Young-diagram inequalities for an SU(3) strip with five sites, two triangles and one pentagon per cell

For each n ∈ ℤ, the sites aₙ, bₙ, cₙ, dₙ and fₙ have three states (colours), P swaps two sites, and

H = Σₙ [P(aₙ, bₙ) + P(dₙ, fₙ) + P(aₙ, cₙ) + P(cₙ, fₙ) + P(bₙ, dₙ) + P(cₙ, aₙ₊₁) + P(fₙ, cₙ₊₁) + P(fₙ, aₙ₊₁)].

Bound the ground-state energy per cell, e, in exact rationals.

Bounds and percentage ranges are rounded outwards (lower ends down, upper ends up), but values after ≈ are rounded to the nearest. The gap and percentages come from the printed bounds.

Averaged over n, let x = ⟨P(aₙ, bₙ) + P(dₙ, fₙ)⟩/2, y = ⟨P(aₙ, cₙ) + P(cₙ, fₙ)⟩/2, z = ⟨P(bₙ, dₙ)⟩, u = ⟨P(cₙ, aₙ₊₁) + P(fₙ, cₙ₊₁)⟩/2 and v = ⟨P(fₙ, aₙ₊₁)⟩, so that e = 2x + 2y + z + 2u + v. A block here is two groups of sites, with one coupling inside each and one between them. The sum P(A) of all swaps in a group equals Σ(column − row) over the boxes of its Young diagram, which has at most three rows and is written by row lengths. The swaps across are P(A; B) = P(A ∪ B) − P(A) − P(B), and α⊗β → γ gives the diagrams of A, B and A ∪ B. A block's lowest level, averaged over its images under the lattice's symmetries, is a linear inequality on the means, and a linear program combines these.

Single bonds give x ≥ −1, y ≥ −1, z ≥ −1, u ≥ −1 and v ≥ −1, so e ≥ −2 − 2 − 1 − 2 − 1 = −8. Such blocks of three gain nothing in x, y, z, u and v alone.

Blocks of four sites:
- P(c₁, d₁, a₂; f₁) is least for [21]⊗[1] → [211], at −2 − 0 = −2, so x + y + v ≥ −2 (the last optimum had −3).
- P(c₁, f₁, b₂; a₂) is least for [21]⊗[1] → [211], at −2 − 0 = −2, so x + u + v ≥ −2 (was −3).
- P(c₁, c₂; f₁, a₂) is least for [11]⊗[2] → [211], at −2 + 1 − 1 = −2, tied with [2]⊗[11] → [211] and [2]⊗[2] → [22], so y + u ≥ −1 (was −2).
Then e = x + (1/2)(x + y + v) + (1/2)(x + u + v) + (3/2)(y + u) + z ≥ −1 − 1 − 1 − 3/2 − 1 = −11/2 = −5.5. An optimal point is x = −1, y = −1/2, z = −1, u = −1/2, v = −1/2.

Blocks of five sites:
- P(c₁, d₁, a₂, c₂; f₁) is least for [22]⊗[1] → [221], at −2 − 0 = −2, tied with [31]⊗[1] → [311], so x + y + u + v ≥ −2 (was −5/2).
Then e = x + (x + y + u + v) + (y + u) + z ≥ −1 − 2 − 1 − 1 = −5. An optimal point is x = −1, y = 0, z = −1, u = −1, v = 0. Such blocks of six gain nothing in x, y, z, u and v alone.

Bring in the uncoupled p = ⟨P(aₙ, dₙ) + P(bₙ, fₙ)⟩/2, which must cancel in the end:
- P(b₁, c₁, d₁, a₂, c₂; f₁) is least for [32]⊗[1] → [321], at 0 − 2 = −2, tied with [41]⊗[1] → [411], so x + y + u + v + p ≥ −2.
- 2P(a₁, d₁; b₁) − P(a₁, d₁) is least for [11]⊗[1] → [111], at 2(−3 + 1) − (−1) = −3, tied with [2]⊗[1] → [21], so 2x + 2z − p ≥ −3.
Then e = (1/2)(x + y + u + v) + (1/2)(x + y + u + v + p) + (1/2)(2x + 2z − p) + (y + u) ≥ −1 − 1 − 3/2 − 1 = −9/2 = −4.5. An optimal point is x = −1/2, y = 0, z = −1, u = −1, v = −1/2, p = 0.

All two-group blocks of up to six among seven consecutive sites (ordered a₁, b₁, c₁, d₁, f₁, a₂, …), with 18 unknowns, give e ≥ −4.4869 from 11 inequalities, a separate certificate that is not printed. The uncoupled p was picked with hindsight, by trying subsets of the means in this program's certificate.

From above, take products of antisymmetrized blocks. A swap is −1 inside one, and between blocks its mean is the chance of equal colours. Periods of 1 and 2 cells were searched.
- Single sites, repeated every cell: give colour 1 to a₁, d₁, colour 2 to b₁, c₁ and colour 3 to f₁. Then x = 0, y = 0, z = 0, u = 0 and v = 0, so e ≤ 0.
- Pairs, repeated every cell: antisymmetrize b₁d₁ in colours {1, 2} and f₁a₂ in colours {1, 3}; give colour 2 to c₁. Then x = 1/4, y = 0, z = −1, u = 0 and v = −1, so e ≤ −3/2 = −1.5.
- Up to three sites, repeated every cell: antisymmetrize b₁d₁ in colours {1, 2} and c₁f₁a₂ in a singlet. Then x = 1/3, y = (1/3 − 1)/2 = −1/3, z = −1, u = (−1 + 1/3)/2 = −1/3 and v = −1, so e ≤ −8/3 ≈ −2.6667.

Numerically, weighted clusters of 9 sites certify e ≥ −4.023 (0.3 s for the best cluster tried), and a matrix-product state of bond dimension 32 certifies e ≤ −3.595 (4 s). The gap between the rational bounds −4.4869 (from all two-group blocks) and −8/3 is 1.82023, about 29% of the best upper bound's depth below the infinite-temperature energy of 8/3. By the numerical bounds, the rational lower bound's own error is 25 to 49% of that gap.

The matrix-product state has x = −0.364, y = −0.352, z = −0.900, u = −0.310, v = −0.643 and p = 0.065 (uncertified). Its excess over −9/2, which includes its own error, is the sum of each inequality's slack times its multiplier:

inequality | slack | multiplier | product
x + y + u + v ≥ −2 | 0.331 | 1/2 | 0.166
x + y + u + v + p ≥ −2 | 0.396 | 1/2 | 0.198
2x + 2z − p ≥ −3 | 0.407 | 1/2 | 0.204
y + u ≥ −1 | 0.338 | 1 | 0.338

These products, from the rounded means, add up to 0.906.

With coupling J on the v bonds, e = 2x + 2y + z + 2u + Jv. Leaving out the uncoupled pairs, the inequalities above give:

J | optimal x, y, z, u, v | e ≥
0 to 2 | −1, 0, −1, −1, 0 | −5
2 to 4 | −1, 0, −1, 0, −1 | −3 − J